CN¹¹⁺ at a bond length of 0.32: a lower bound from the local energy of a Jastrow function, built term by term from a shortlist

Two electrons move around these fixed nuclei, with positions (x, y, z) in bohr:
  1: charge 7 at (0, 0, −0.124)
  2: charge 6 at (0, 0, 0.196)
E is the ground-state energy. In atomic units, without the constant repulsion between the nuclei, H = −∇²/2 + V, where ∇ acts on the coordinates of both electrons, u is the distance between them, and V is 1/u plus the sum over electrons and nuclei of −(charge)/(distance). Write Δ for ∇².
A variational calculation with many Gaussians gives −88.045, a little above E (computed). The task is to prove a lower bound without a basis set.

Terms that are alike share a coefficient, and are written as sums:
  Σ is over all the nuclei
  Σ_A is over nucleus 1
  Σ_B is over nucleus 2
  Σ_K is over the pair (1, 2), 0.32 apart
Inside a sum, a is an electron's distance from the first nucleus and b from the second. So |∇a| = 1 and Δa = 2/a, and c = ∇a·∇b is the cosine of the angle between the directions to the two nuclei. Also r² = x² + y² + z². A term for one electron stands for its sum over both.
Terms for both electrons depend on u and, inside a sum, on the electrons' distances a₁ and a₂ from the nucleus, on Hylleraas's coordinates s = a₁ + a₂ and t = a₁ − a₂, and on the scalar product h of their positions measured from it. In those terms p = a₁a₂, and c is instead h/p, the cosine of the angle between the electrons. Then
  |∇s|² = 2, |∇t|² = 2, |∇u|² = 2, |∇h|² = (s² + t²)/2, ∇s·∇t = 0, ∇s·∇u = s(1 − c)/u, ∇s·∇h = sc, ∇t·∇u = t(1 + c)/u, ∇t·∇h = −tc, ∇u·∇h = −u, Δs = 2s/p, Δt = −2t/p, Δu = 4/u, Δh = 0.
They may also use v = z/√(0.03 + r²) and w = z/(0.03 + r²), with a subscript for the electron.

The local energy of φ = exp(−S) is
  W = Hφ/φ = V + ΔS/2 − |∇S|²/2.
For any state ψ, integration by parts gives ⟨ψ|H − W|ψ⟩ = ∫|∇ψ − ψ∇φ/φ|²/2 ≥ 0, so E ≥ inf W (Barta's inequality). Here S must be finite inside the region. It may have cusps, but no kink across a surface, which would add a delta function to W. W is concave in the coefficients of S, so optimizing them is a convex problem with one constraint for each configuration, and only a few constraints are active. Adding a multiple of f to S changes W at the rate Δf/2 − ∇S·∇f. It can raise the best bound by at most its coefficient times the sum of these rates, weighted by the active constraints' Lagrange multipliers. Limits are for ε → 0⁺. Where W diverges, the constraint is that its leading coefficient is not negative, and the rates are those of that coefficient. The rates use the printed coefficients. Multipliers and optimized values are only computed. The multipliers add up to 1, apart from those where W diverges, and negligible ones are left out. “Proved” means that W ≥ the bound was verified for all configurations by interval arithmetic on boxes, with 1/r as a coordinate far away, and with each pole bounded through its coefficient. In six dimensions that is costly, so only the last S is proved. To keep it affordable, the optimization holds the coefficient of each pole at a nucleus above 0.084, and that of 1/u above 0.15. The proved bound is rounded down, and the gaps and the final percentage come from the printed energies.

Start with S = α Σ_A(a) + β Σ_B(a), a product of orbitals on all the nuclei. W's poles at the nuclei must not be negative, so α ≥ 7 and β ≥ 6. But far away all the ∇a are parallel, so |∇S|² tends to at least 338, and the best bound is only −169. S needs each cusp only near its own nucleus.

The first new term comes from a scan of logarithms and reciprocals of sums over the nuclei, with constants sized from the charges and the variational calculation. Every candidate in turn is added, with all the coefficients roughly optimized, and one is picked by how much of the gap to the computed E it closes, with a penalty for its length. The other candidates shown are sampled afterwards, favouring those that gain, but leaving out any that beat it or nearly tie.

Round 1. About 55 candidates are tried for a term γf, including these:
  f = ln(Σ(1/(0.1 + a²))), for which, with m for the sum, ∇m = Σ((−2a/(0.1 + a²)²)∇a), Δm = Σ(8a²/(0.1 + a²)³ − 6/(0.1 + a²)²) and Δf = Δm/m − |∇m|²/m².
  f = ln(Σ(1/(0.05 + a²))), for which, with m for the sum, ∇m = Σ((−2a/(0.05 + a²)²)∇a), Δm = Σ(8a²/(0.05 + a²)³ − 6/(0.05 + a²)²) and Δf = Δm/m − |∇m|²/m².
  f = ln(1.5 Σ_A(exp(−4a)) + Σ_B(exp(−4a))).
  f = ln(Σ(exp(−6a))), for which, with m for the sum, ∇m = Σ((−6 exp(−6a))∇a), Δm = Σ((36 − 12/a) exp(−6a)) and Δf = Δm/m − |∇m|²/m².
With all the coefficients optimized again:
  f | best γ | bound
  ln(Σ(1/(0.1 + a²))) | no gain (meaning under about 1% of what is left to gain)
  ln(Σ(1/(0.05 + a²))) | no gain
  ln(1.5 Σ_A(exp(−4a)) + Σ_B(exp(−4a))) | −2.2 | −91.6
  ln(Σ(exp(−6a))) | −1.0 | −92.5
Keep ln(1.5 Σ_A(exp(−4a)) + Σ_B(exp(−4a))), so that S = α Σ_A(a) + β Σ_B(a) + γ ln(1.5 Σ_A(exp(−4a)) + Σ_B(exp(−4a))).
Refined further, the optimum has γ ≈ −2.2, β ≈ 0.0692 and α ≈ −0.281, and before rounding gives inf W ≈ −91.6 (computed), which leaves a gap of 3.6 to the computed E.
At the optimum, the active constraint is:
  (1) electron 1 at (0.11, 0, −0.12), 0.11 from nucleus 1; electron 2 at (−0.14, 0, 0.18), 0.14 from nucleus 2; u ≈ 0.39: multiplier 1

Later terms often gain nothing until others are there, so a larger search, which is not shown, first makes a shortlist. From about 240 simple terms, sized in the same way, it adds many to S, picking each to reduce the mean square of W's shortfall below a goal near the computed E. It then drops the least useful of them until 10 are left, and repeats the adding and dropping twice more.
The later rounds go back to the S of round 1, and only decide in what order to add these terms, and when to stop. Each optimizes roughly with every unused one, then fully with the three that look best, and keeps the best of those. Their pairs are tried too, and the best pair is kept instead if it does clearly better and none of the three gains much alone. Only then are the pairs shown, without near-ties. A few other terms are drawn at random for comparison. They are never kept, and are left out if they nearly tie with the best of the three, or beat it.

Round 2. The shortlist has 10 candidates for a term δf, and these look best:
  f = u/(0.5 + u), Δf = 4/(u(0.5 + u)) − 8/(0.5 + u)² + 4u/(0.5 + u)³.
  f = Σ(u²/(1 + s + u)²), Δf = Σ(12/(1 + s + u)² − 8s(1 − c)/(1 + s + u)³ − 24u/(1 + s + u)³ − 4su²/(p(1 + s + u)³) + 12su(1 − c)/(1 + s + u)⁴ + 24u²/(1 + s + u)⁴).
  f = Σ_K(ln(a + b)), Δf = Σ_K(2/(a(a + b)) + 2/(b(a + b)) − 2(1 + c)/(a + b)²).
Others, for comparison:
  f = Σ_B(u/(1 + s)), Δf = Σ_B(4/(u(1 + s)) − 2s(1 − c)/(u(1 + s)²) − 2su/(p(1 + s)²) + 4u/(1 + s)³).
  f = Σ_B(t²/(0.3 + s + u)), Δf = Σ_B(4/(0.3 + s + u) − 4t²/(p(0.3 + s + u)) − 4t²(2 + c)/(u(0.3 + s + u)²) − 2st²/(p(0.3 + s + u)²) + 4st²(1 − c)/(u(0.3 + s + u)³) + 8t²/(0.3 + s + u)³).
With all the coefficients optimized again:
  f | rate at (1) | best δ | bound
  u/(0.5 + u) | −5.7 | −0.13 | −90.9
  Σ(u²/(1 + s + u)²) | −2.5 | −0.21 | −91.2
  Σ_K(ln(a + b)) | −13 | −0.099 | −90.5
  Σ_B(u/(1 + s)) | −5.1 | −0.12 | −91.1
  Σ_B(t²/(0.3 + s + u)) | 1.4 | 0.21 | −91.5
Keep Σ_K(ln(a + b)), so that S = α Σ_A(a) + β Σ_B(a) + γ ln(1.5 Σ_A(exp(−4a)) + Σ_B(exp(−4a))) + δ Σ_K(ln(a + b)).
Refined further, the optimum has δ ≈ −0.0995, γ ≈ −2.17, β ≈ 0.273 and α ≈ 0.0769, and before rounding gives inf W ≈ −90.55 (computed), which leaves a gap of 2.5.
At the optimum, the active constraints are:
  (1) electron 1 at (−0.16, 0, 0.2), 0.16 from nucleus 2; electron 2 at (0.16, 0, −0.11), 0.16 from nucleus 1; u ≈ 0.45: multiplier 0.73
  (2) electron 1 at (−0.014, 0, −0.064), 0.062 from nucleus 1; electron 2 at (0.197, 0, 0.276), 0.21 from nucleus 2; u ≈ 0.40: multiplier 0.27
  (3) electron 1 at (ε, 0, −0.124), on nucleus 1; electron 2 at (0.8, 0, −0.35), 0.83 from nucleus 1; u ≈ 0.83: εW → α − 3.37γ + 3.13δ − 7 (to three digits), multiplier 1.2
  (4) electron 1 at (ε, 0, 0.196), on nucleus 2; electron 2 at (0.29, 0, −0.37), 0.38 from nucleus 1; u ≈ 0.64: εW → β − 2.82γ + 3.13δ − 6 (to three digits), multiplier 0.35

Round 3. The shortlist has nine candidates for a term ηf, and these look best:
  f = u/(0.5 + u).
  f = Σ(u²/(0.2 + s)³), Δf = Σ(12/(0.2 + s)³ − 12s(1 − c)/(0.2 + s)⁴ − 6su²/(p(0.2 + s)⁴) + 24u²/(0.2 + s)⁵).
  f = Σ(u²/(1 + s + u)²).
Others, for comparison:
  f = ln(0.1 + r²), Δf = 6/(0.1 + r²) − 4r²/(0.1 + r²)².
  f = (w₁ − w₂)²/(0.5 + u).
With all the coefficients optimized again:
  f | rates at (1), (2), (3), (4) | weighted sum | best η | bound
  u/(0.5 + u) | −6.1, −1.3, 0, 0 | −4.8 | −0.18 | −89.90
  Σ(u²/(0.2 + s)³) | −26, −8.6, −1.8, −2.5 | −24 | −0.014 | −90.31
  Σ(u²/(1 + s + u)²) | −2.9, −0.33, −0.073, −0.069 | −2.3 | −0.20 | −90.16
  ln(0.1 + r²) | −9.0, 17, 0, 0 | −2.0 | −0.042 | −90.50
  (w₁ − w₂)²/(0.5 + u) | 170, −660, 0, 0 | −54 | no gain
Keep u/(0.5 + u), so that S = α Σ_A(a) + β Σ_B(a) + γ ln(1.5 Σ_A(exp(−4a)) + Σ_B(exp(−4a))) + δ Σ_K(ln(a + b)) + ηu/(0.5 + u).
Refined further, the optimum has η ≈ −0.179, δ ≈ −0.0971, γ ≈ −2.13, β ≈ 0.378 and α ≈ 0.189, and before rounding gives inf W ≈ −89.9 (computed), which leaves a gap of 1.9.
At the optimum, the active constraints are:
  (1) electron 1 at (0.1, 0, −0.1), 0.10 from nucleus 1; electron 2 at (0.195, 0, 0.273), 0.21 from nucleus 2; u ≈ 0.38: multiplier 0.916
  (2) electron 1 at (0, 0, 0.15), 0.046 from nucleus 2; electron 2 at (0, 0, −0.07), 0.054 from nucleus 1; u ≈ 0.22: multiplier 0.08
  (3) electron 1 at (0.04, 0, −0.07), 0.067 from nucleus 1; electron 2 at (0.19, 0, 0.27), 0.20 from nucleus 2; u ≈ 0.37: multiplier 0.004
  (4) electron 1 at (ε, 0, −0.124), on nucleus 1; electron 2 at (1.01, 0, 0.01), 1.0 from nuclei 1 and 2; u ≈ 1.0: εW → α − 3.37γ + 3.13δ − 7 (to three digits), multiplier 0.15

Round 4. The shortlist has eight candidates for a term ζf, and these look best:
  f = Σ_K(ln(0.03 + (a − b)²)), Δf = Σ_K(4(a − b)/(a(0.03 + (a − b)²)) − 4(a − b)/(b(0.03 + (a − b)²)) + 4(1 − c)/(0.03 + (a − b)²) + 8(a − b)²(c − 1)/(0.03 + (a − b)²)²).
  f = Σ_A(t²/(0.2 + u)), Δf = Σ_A(4/(0.2 + u) − 4t²/(p(0.2 + u)) − 4t²(2 + c)/(u(0.2 + u)²) + 4t²/(0.2 + u)³).
  f = (v₁ − v₂)²/(0.2 + u).
Others, for comparison:
  f = Σ_A(t²/(0.5 + u)), Δf = Σ_A(4/(0.5 + u) − 4t²/(p(0.5 + u)) − 4t²(2 + c)/(u(0.5 + u)²) + 4t²/(0.5 + u)³).
  f = Σ_B(ln(1 + s + u)), Δf = Σ_B(4/(u(1 + s + u)) + 2s/(p(1 + s + u)) − 4/(1 + s + u)² − 2s(1 − c)/(u(1 + s + u)²)).
  f = Σ_B(t²/(0.3 + s)³), Δf = Σ_B(4/(0.3 + s)³ − 4t²/(p(0.3 + s)³) − 6st²/(p(0.3 + s)⁴) + 24t²/(0.3 + s)⁵).
  f = Σ_B(a²/(0.05 + a)), Δf = Σ_B(6/(0.05 + a) − 6a/(0.05 + a)² + 2a²/(0.05 + a)³).
With all the coefficients optimized again:
  f | rates at (1), (2), (3), (4) | weighted sum | best ζ | bound
  Σ_K(ln(0.03 + (a − b)²)) | −29, −130, −39, −4.8 | −38 | −0.010 | −89.58
  Σ_A(t²/(0.2 + u)) | −7.6, −11, −20, −1.7 | −8.2 | −0.030 | −89.79
  (v₁ − v₂)²/(0.2 + u) | −64, −180, −39, 0 | −73 | −0.0079 | −89.60
  Σ_A(t²/(0.5 + u)) | −4.8, −4.9, −12, −1.3 | −5.0 | −0.043 | −89.81
  Σ_B(ln(1 + s + u)) | −2.05, 27.9, 2.45, 0 | 0.36 | no gain
  Σ_B(t²/(0.3 + s)³) | 5.5, −34, 7.0, 0 | 2.3 | no gain
  Σ_B(a²/(0.05 + a)) | −2.17, 25.2, 3.59, 0 | 0.043 | no gain
Keep Σ_K(ln(0.03 + (a − b)²)), so that S = α Σ_A(a) + β Σ_B(a) + γ ln(1.5 Σ_A(exp(−4a)) + Σ_B(exp(−4a))) + δ Σ_K(ln(a + b)) + ηu/(0.5 + u) + ζ Σ_K(ln(0.03 + (a − b)²)).
Refined further, the optimum has ζ ≈ −0.00984, η ≈ −0.213, δ ≈ −0.0889, γ ≈ −2.09, β ≈ 0.413 and α ≈ 0.259, and before rounding gives inf W ≈ −89.58 (computed), which leaves a gap of 1.5.
At the optimum, the active constraints are:
  (1) electron 1 at (0.082, 0, −0.077), 0.095 from nucleus 1; electron 2 at (0.166, 0, 0.237), 0.17 from nucleus 2; u ≈ 0.33: multiplier 0.57
  (2) electron 1 at (−0.26, 0, 0.03), 0.30 from nucleus 1; electron 2 at (0.26, 0, 0.03), 0.30 from nucleus 1; u ≈ 0.52: multiplier 0.41
  (3) electron 1 at (0, 0, 0.15), 0.046 from nucleus 2; electron 2 at (0, 0, −0.06), 0.064 from nucleus 1; u ≈ 0.21: multiplier 0.02
  (4) electron 1 at (ε, 0, −0.124), on nucleus 1; electron 2 at (1.01, 0, 0.01), 1.0 from nuclei 1 and 2; u ≈ 1.0: εW → α − 3.37γ + 3.13δ − 4.83ζ − 7 (to three digits), multiplier 2.1
  (5) electron 1 at (ε, 0, 0.196), on nucleus 2; electron 2 at (0.12, 0, 0.08), 0.17 from nucleus 2; u ≈ 0.17: εW → β − 2.82γ + 3.13δ − 4.83ζ − 6 (to three digits), multiplier 0.7
  (6) electron 1 at (0.29, 0, −0.04), 0.30 from nucleus 1; electron 2 at (0.29 − 0.1ε, 0.3ε, ε − 0.04), 0.30 from nucleus 1; u → 0: εW → 3.81η + 0.953 (to three digits), multiplier 0.49

Round 5. The shortlist has seven candidates for a term κf, and these look best:
  f = (v₁ − v₂)²/(0.2 + u).
  f = Σ_K(1/(0.01 + ab)), Δf = Σ_K(−2a/(b(0.01 + ab)²) − 2b/(a(0.01 + ab)²) − 2c/(0.01 + ab)² + 2a²/(0.01 + ab)³ + 2b²/(0.01 + ab)³ + 4abc/(0.01 + ab)³).
  f = 1/(0.1 + r²), Δf = 8r²/(0.1 + r²)³ − 6/(0.1 + r²)².
Others, for comparison:
  f = Σ_B(ln(0.03 + a²)), Δf = Σ_B(6/(0.03 + a²) − 4a²/(0.03 + a²)²).
  f = ln(0.7 Σ_A(exp(−8a)) + Σ_B(exp(−8a))).
With all the coefficients optimized again:
  f | rates at (1), (2), (3), (4), (5), (6) | weighted sum | best κ | bound
  (v₁ − v₂)²/(0.2 + u) | −65, 28, −160, 0, 0, 0 | −29 | −0.0058 | −89.48
  Σ_K(1/(0.01 + ab)) | 1300, 750, −5800, −3200, −3200, 0 | −8000 | −0.000019 | −89.50
  1/(0.1 + r²) | −49, 180, −520, 0, 0, 0 | 35 | 0.0012 | −89.55
  Σ_B(ln(0.03 + a²)) | 2.3, −34, 120, 0, 0, 0 | −10 | −0.0081 | −89.55
  ln(0.7 Σ_A(exp(−8a)) + Σ_B(exp(−8a))) | −1.99, 63.8, −192, −7.20, −7.59, 0 | 0.75 | no gain
Some pairs, as κf + νg:
  f | g | best κ, ν | bound
  Σ_K(1/(0.01 + ab)) | 1/(0.1 + r²) | −0.000017, 0.00046 | −89.48
  (v₁ − v₂)²/(0.2 + u) | Σ_K(1/(0.01 + ab)) | −0.0069, −0.000021 | −89.28
  (v₁ − v₂)²/(0.2 + u) | 1/(0.1 + r²) | −0.0061, 0.0020 | −89.45
Keep (v₁ − v₂)²/(0.2 + u) and Σ_K(1/(0.01 + ab)), so that S = α Σ_A(a) + β Σ_B(a) + γ ln(1.5 Σ_A(exp(−4a)) + Σ_B(exp(−4a))) + δ Σ_K(ln(a + b)) + ηu/(0.5 + u) + ζ Σ_K(ln(0.03 + (a − b)²)) + κ(v₁ − v₂)²/(0.2 + u) + ν Σ_K(1/(0.01 + ab)).
Refined further, the optimum has ν ≈ −0.000021, κ ≈ −0.00687, ζ ≈ −0.00716, η ≈ −0.213, δ ≈ −0.0774, γ ≈ −2.05, β ≈ 0.453 and α ≈ 0.322, and before rounding gives inf W ≈ −89.28 (computed), which leaves a gap of 1.2.
At the optimum, the active constraints with the largest multipliers, apart from those where W diverges, are:
  (1) electron 1 at (0.055, 0, −0.1), 0.060 from nucleus 1; electron 2 at (0.302, 0, 0.037), 0.34 from nuclei 1 and 2; u ≈ 0.28: multiplier 0.38
  (2) electron 1 at (−0.15, 0, 0.26), 0.16 from nucleus 2; electron 2 at (0.18, 0, −0.11), 0.18 from nucleus 1; u ≈ 0.50: multiplier 0.31
  (3) electron 1 at (0.04, 0, 0), 0.13 from nucleus 1; electron 2 at (0.15, 0, 0.27), 0.17 from nucleus 2; u ≈ 0.29: multiplier 0.13
  (4) electron 1 at (0.23, 0, 0.02), 0.27 from nucleus 1; electron 2 at (−0.23, 0, 0.02), 0.27 from nucleus 1; u ≈ 0.46: multiplier 0.1

Round 6. The shortlist has five candidates for a term τf, and these look best:
  f = 1/(0.1 + r²).
  f = Σ_A(t²/(0.2 + u)).
  f = ln(30 Σ_A(exp(−15a)) + Σ_B(exp(−15a))).
Others, for comparison:
  f = Σ_K(1/(0.1 + ab)), Δf = Σ_K(−2a/(b(0.1 + ab)²) − 2b/(a(0.1 + ab)²) − 2c/(0.1 + ab)² + 2a²/(0.1 + ab)³ + 2b²/(0.1 + ab)³ + 4abc/(0.1 + ab)³).
  f = z²/√(0.01 + r²), Δf = −7z²/((0.01 + r²)√(0.01 + r²)) + 3r²z²/((0.01 + r²)²√(0.01 + r²)) + 2/√(0.01 + r²).
  f = (v₁ − v₂)²/(0.5 + u).
  f = Σ(t⁴/(1 + s)⁴), Δf = Σ(24t²/(1 + s)⁴ − 8t⁴/(p(1 + s)⁴) − 8st⁴/(p(1 + s)⁵) + 40t⁴/(1 + s)⁶).
With all the coefficients optimized again:
  f | best τ | bound
  1/(0.1 + r²) | no gain
  Σ_A(t²/(0.2 + u)) | −0.069 | −89.08
  ln(30 Σ_A(exp(−15a)) + Σ_B(exp(−15a))) | −0.0043 | −89.26
  Σ_K(1/(0.1 + ab)) | no gain
  z²/√(0.01 + r²) | no gain
  (v₁ − v₂)²/(0.5 + u) | no gain
  Σ(t⁴/(1 + s)⁴) | no gain
Keep Σ_A(t²/(0.2 + u)), so that S = α Σ_A(a) + β Σ_B(a) + γ ln(1.5 Σ_A(exp(−4a)) + Σ_B(exp(−4a))) + δ Σ_K(ln(a + b)) + ηu/(0.5 + u) + ζ Σ_K(ln(0.03 + (a − b)²)) + κ(v₁ − v₂)²/(0.2 + u) + ν Σ_K(1/(0.01 + ab)) + τ Σ_A(t²/(0.2 + u)).
Refined further, the optimum has τ ≈ −0.0674, ν ≈ −0.0000896, κ ≈ −0.00674, ζ ≈ −0.00656, η ≈ −0.212, δ ≈ −0.0966, γ ≈ −2.05, β ≈ 0.529 and α ≈ 0.249, and before rounding gives inf W ≈ −89.08 (computed), which leaves a gap of 1.0.

Round 7. The shortlist has four candidates for a term ξf, and these look best:
  f = 1/(0.1 + r²).
  f = Σ(u²/(1 + s + u)²).
  f = ln(30 Σ_A(exp(−15a)) + Σ_B(exp(−15a))).
Another, for comparison:
  f = Σ(t²/((0.5 + s)²(0.5 + u))).
With all the coefficients optimized again:
  f | best ξ | bound
  1/(0.1 + r²) | 0.0047 | −88.962
  Σ(u²/(1 + s + u)²) | −0.16 | −88.958
  ln(30 Σ_A(exp(−15a)) + Σ_B(exp(−15a))) | 0.0069 | −89.034
  Σ(t²/((0.5 + s)²(0.5 + u))) | no gain
Keep Σ(u²/(1 + s + u)²), so that S = α Σ_A(a) + β Σ_B(a) + γ ln(1.5 Σ_A(exp(−4a)) + Σ_B(exp(−4a))) + δ Σ_K(ln(a + b)) + ηu/(0.5 + u) + ζ Σ_K(ln(0.03 + (a − b)²)) + κ(v₁ − v₂)²/(0.2 + u) + ν Σ_K(1/(0.01 + ab)) + τ Σ_A(t²/(0.2 + u)) + ξ Σ(u²/(1 + s + u)²).
Refined further, the optimum has ξ ≈ −0.159, τ ≈ −0.0921, ν ≈ −0.0000724, κ ≈ −0.00815, ζ ≈ −0.00564, η ≈ −0.164, δ ≈ −0.107, γ ≈ −2.06, β ≈ 0.563 and α ≈ 0.234, and before rounding gives inf W ≈ −88.96 (computed), which leaves a gap of 0.92.
At the optimum, the active constraints are:
  (1) electron 1 at (0.02, 0.19, −0.15), 0.19 from nucleus 1; electron 2 at (0.2, 0, 0.2), 0.20 from nucleus 2; u ≈ 0.44: multiplier 0.36
  (2) electron 1 at (−0.16, 0.14, 0.02), 0.26 from nucleus 1; electron 2 at (0.22, 0, 0.02), 0.26 from nucleus 1; u ≈ 0.40: multiplier 0.31
  (3) electron 1 at (0.035, 0, −0.142), 0.039 from nucleus 1; electron 2 at (0.179, 0, −0.203), 0.20 from nucleus 1; u ≈ 0.16: multiplier 0.14
  (4) electron 1 at (0.03, 0, 0.15), 0.055 from nucleus 2; electron 2 at (0.18, 0, −0.04), 0.20 from nucleus 1; u ≈ 0.24: multiplier 0.11
  (5) electron 1 at (0, 0, 0.15), 0.046 from nucleus 2; electron 2 at (0, 0, −0.01), 0.11 from nucleus 1; u ≈ 0.16: multiplier 0.06
  (6) electron 1 at (0, 0, 0.14), 0.056 from nucleus 2; electron 2 at (0, 0, −0.07), 0.054 from nucleus 1; u ≈ 0.21: multiplier 0.02

Round 8. The shortlist has three candidates for a term θf:
  f = 1/(0.1 + r²).
  f = Σ(u²/(0.2 + s)³).
  f = ln(30 Σ_A(exp(−15a)) + Σ_B(exp(−15a))).
Others, for comparison:
  f = Σ_A(t⁴/(0.2 + s)⁴), Δf = Σ_A(24t²/(0.2 + s)⁴ − 8t⁴/(p(0.2 + s)⁴) − 8st⁴/(p(0.2 + s)⁵) + 40t⁴/(0.2 + s)⁶).
  f = Σ(u²/(1 + s)), Δf = Σ(12/(1 + s) − 4s(1 − c)/(1 + s)² − 2su²/(p(1 + s)²) + 4u²/(1 + s)³).
  f = √(0.01 + r²), Δf = 3/√(0.01 + r²) − r²/((0.01 + r²)√(0.01 + r²)).
With all the coefficients optimized again:
  f | rates at (1), (2), (3), (4), (5), (6) | weighted sum | best θ | bound
  1/(0.1 + r²) | 170, 120, 66, −140, −510, −530 | 51 | 0.0049 | −88.86
  Σ(u²/(0.2 + s)³) | 2.2, −16, 69, 35, 88, 77 | 16 | 0.013 | −88.80
  ln(30 Σ_A(exp(−15a)) + Σ_B(exp(−15a))) | 110, 73, −220, −24, −160, −250 | 14 | 0.0058 | −88.91
  Σ_A(t⁴/(0.2 + s)⁴) | 1.3, 0.0017, −0.86, 0.40, 2.6, 1.3 | 0.57 | no gain
  Σ(u²/(1 + s)) | −3.6, −6.0, 8.1, 7.5, 11, 13 | −0.28 | −0.081 | −88.95
  √(0.01 + r²) | −6.0, −3.4, −2.3, 6.6, 24, 22 | −0.93 | −0.029 | −88.95
Keep Σ(u²/(0.2 + s)³), so that S = α Σ_A(a) + β Σ_B(a) + γ ln(1.5 Σ_A(exp(−4a)) + Σ_B(exp(−4a))) + δ Σ_K(ln(a + b)) + ηu/(0.5 + u) + ζ Σ_K(ln(0.03 + (a − b)²)) + κ(v₁ − v₂)²/(0.2 + u) + ν Σ_K(1/(0.01 + ab)) + τ Σ_A(t²/(0.2 + u)) + ξ Σ(u²/(1 + s + u)²) + θ Σ(u²/(0.2 + s)³).
Refined further, the optimum has θ ≈ 0.0128, ξ ≈ −0.221, τ ≈ −0.0776, ν ≈ −0.0000864, κ ≈ −0.00789, ζ ≈ −0.00551, η ≈ −0.213, δ ≈ −0.109, γ ≈ −2.06, β ≈ 0.566 and α ≈ 0.264, and before rounding gives inf W ≈ −88.8 (computed), which leaves a gap of 0.76.
At the optimum, the active constraints with the largest multipliers, apart from those where W diverges, are:
  (1) electron 1 at (0.105, 0, 0.184), 0.11 from nucleus 2; electron 2 at (0.299, 0, −0.018), 0.32 from nucleus 1; u ≈ 0.28: multiplier 0.36
  (2) electron 1 at (−0.22, 0, 0.02), 0.26 from nucleus 1; electron 2 at (0.22, 0, 0.02), 0.26 from nucleus 1; u ≈ 0.44: multiplier 0.24
  (3) electron 1 at (0.18, 0, −0.13), 0.18 from nucleus 1; electron 2 at (−0.2, 0, 0.21), 0.20 from nucleus 2; u ≈ 0.51: multiplier 0.16
  (4) electron 1 at (−0.034, 0, −0.117), 0.035 from nucleus 1; electron 2 at (0.146, 0, −0.128), 0.15 from nucleus 1; u ≈ 0.18: multiplier 0.08

Round 9. The shortlist has two candidates for a term ωf:
  f = 1/(0.1 + r²).
  f = ln(30 Σ_A(exp(−15a)) + Σ_B(exp(−15a))).
Others, for comparison:
  f = Σ_K(b/(0.2 + a)), Δf = Σ_K(2/(b(0.2 + a)) − 2b/(a(0.2 + a)²) − 2c/(0.2 + a)² + 2b/(0.2 + a)³).
  f = Σ_A(ln(0.2 + s)), Δf = Σ_A(2s/(p(0.2 + s)) − 2/(0.2 + s)²).
With all the coefficients optimized again:
  f | best ω | bound
  1/(0.1 + r²) | 0.0041 | −88.68
  ln(30 Σ_A(exp(−15a)) + Σ_B(exp(−15a))) | 0.0059 | −88.77
  Σ_K(b/(0.2 + a)) | −0.0088 | −88.77
  Σ_A(ln(0.2 + s)) | 0.016 | −88.79
Keep 1/(0.1 + r²), so that S = α Σ_A(a) + β Σ_B(a) + γ ln(1.5 Σ_A(exp(−4a)) + Σ_B(exp(−4a))) + δ Σ_K(ln(a + b)) + ηu/(0.5 + u) + ζ Σ_K(ln(0.03 + (a − b)²)) + κ(v₁ − v₂)²/(0.2 + u) + ν Σ_K(1/(0.01 + ab)) + τ Σ_A(t²/(0.2 + u)) + ξ Σ(u²/(1 + s + u)²) + θ Σ(u²/(0.2 + s)³) + ω/(0.1 + r²).
Refined further, the optimum has ω ≈ 0.00405, θ ≈ 0.0133, ξ ≈ −0.232, τ ≈ −0.0856, ν ≈ −0.0000422, κ ≈ −0.0067, ζ ≈ −0.00596, η ≈ −0.213, δ ≈ −0.0936, γ ≈ −2.03, β ≈ 0.622 and α ≈ 0.349, and before rounding gives inf W ≈ −88.68 (computed), which leaves a gap of 0.64.
The search went on, but no later round gained much, so the rest of the shortlist is left unused.

With the coefficients rounded one at a time, optimizing the rest again, and with room left for the interval arithmetic,
  S = 0.35 Σ_A(a) + 0.622 Σ_B(a) − 2.035 ln(1.5 Σ_A(exp(−4a)) + Σ_B(exp(−4a))) − 0.095 Σ_K(ln(a + b)) − 0.21u/(0.5 + u) − 0.0057 Σ_K(ln(0.03 + (a − b)²)) − 0.007(v₁ − v₂)²/(0.2 + u) − 0.000043 Σ_K(1/(0.01 + ab)) − 0.09 Σ_A(t²/(0.2 + u)) − 0.23 Σ(u²/(1 + s + u)²) + 0.013 Σ(u²/(0.2 + s)³) + 0.004/(0.1 + r²)
is proved to give E ≥ −88.74. Without the electrons' repulsion the energy would be −92.24 (computed), so the bound recovers about 83% of what the repulsion adds.